Casimir inequalities for a spin-(3/2, ½, ½) Heisenberg strip with three sites, one heptagon and one octagon per cell

Each cell n ∈ ℤ has spins aₙ, bₙ and cₙ of lengths 3/2, ½ and ½ (ħ = 1), and

H = Σₙ [aₙ·aₙ₊₁ + aₙ·bₙ₊₁ + cₙ·aₙ₊₂ + bₙ·cₙ₊₁].

Bound the ground-state energy per cell, e, in exact rationals by adding angular momenta.

Bounds and percentage ranges are rounded outwards (lower ends down, upper ends up). The gap and percentages come from the printed bounds.

Averaged over n, let x = ⟨aₙ·aₙ₊₁⟩, y = ⟨aₙ·bₙ₊₁ + cₙ·aₙ₊₂⟩/2 and z = ⟨bₙ·cₙ₊₁⟩, so that e = x + 2y + z. A block here is two groups of spins, with one coupling inside each and one between them. The pairs in a group of total length A add up to [A(A + 1) − Σs(s + 1)]/2, and groups of lengths A ≥ B have a scalar product in [−B(A + 1), AB]. A block's lowest level, averaged over its images under the lattice's symmetries, is a linear inequality on the means, and a linear program combines these.

Single bonds give x ≥ −15/4, y ≥ −5/4 and z ≥ −3/4, so e ≥ −15/4 − 5/2 − 3/4 = −7.

Blocks of three spins:
- a₂·(a₁ + a₃) ≥ −3/2×(3 + 1), so x ≥ −3 (the last optimum had −15/4).
- b₂·(a₁ + c₃) ≥ −½×(2 + 1), so y + z ≥ −3/2 (was −2).
Then e = x + y + (y + z) ≥ −3 − 5/4 − 3/2 = −23/4 = −5.75. An optimal point is x = −3, y = −5/4, z = −1/4.

Blocks of four spins:
- a₂·(a₁ + a₃ + b₃) ≥ −3/2×(7/2 + 1), so 2x + y ≥ −27/4 (was −29/4).
Then e = (1/2)(2x + y) + (1/2)y + (y + z) ≥ −27/8 − 5/8 − 3/2 = −11/2 = −5.5. An optimal point is x = −11/4, y = −5/4, z = −1/4.

Blocks of five spins:
- a₃·(c₁ + a₂ + a₄ + b₄) ≥ −3/2×(4 + 1), so x + y ≥ −15/4 (was −4).
Then e = (x + y) + (y + z) ≥ −15/4 − 3/2 = −21/4 = −5.25. An optimal point is x = −3, y = −3/4, z = −3/4. Such blocks of six gain nothing in x, y and z alone.

All two-group blocks of up to six among nine consecutive spins (ordered a₁, b₁, c₁, a₂, …), with 16 unknowns, give e ≥ −4.9888 from 16 inequalities, a separate certificate that is not printed.

From above, take products of blocks in which two groups at full length are coupled to their least total spin. The projection theorem gives the moments, and a bond between blocks has their product. Periods of 1, 2 and 3 cells were searched.
- Single spins, repeated every two cells: point a₁, b₁, c₂ up and c₁, a₂, b₂ down. Then x = −9/4, y = −3/4 and z = 1/4, so e ≤ −7/2 = −3.5.
- Pairs: nothing lower was found.
- Up to five spins: nothing lower was found.

Numerically, locally translation-invariant density matrices on 9 spins certify e ≥ −4.883 (2 s for the best cluster tried), and a matrix-product state of bond dimension 32 certifies e ≤ −4.449 (3 s). The gap between the rational bounds −4.9888 (from all two-group blocks) and −7/2 is 1.49, about 33% of |e| ≈ 4.449. By the numerical bounds, the rational lower bound's own error is 7 to 37% of that gap.

The matrix-product state has x = −2.358, y = −1.044 and z = −0.004 (uncertified). Its excess over −21/4, which includes its own error, is the sum of each inequality's slack times its multiplier:

inequality | slack | multiplier | product
x + y ≥ −15/4 | 0.348 | 1 | 0.348
y + z ≥ −3/2 | 0.452 | 1 | 0.452

These products, from the rounded means, add up to 0.800.

With coupling J on the z bonds, e = x + 2y + Jz. Leaving out the uncoupled pairs, the inequalities above give:

J | optimal x, y, z | e ≥
0 to 1 | −5/2, −5/4, −1/4 | −5 − (1/4)J
1 to 4 | −3, −3/4, −3/4 | −9/2 − (3/4)J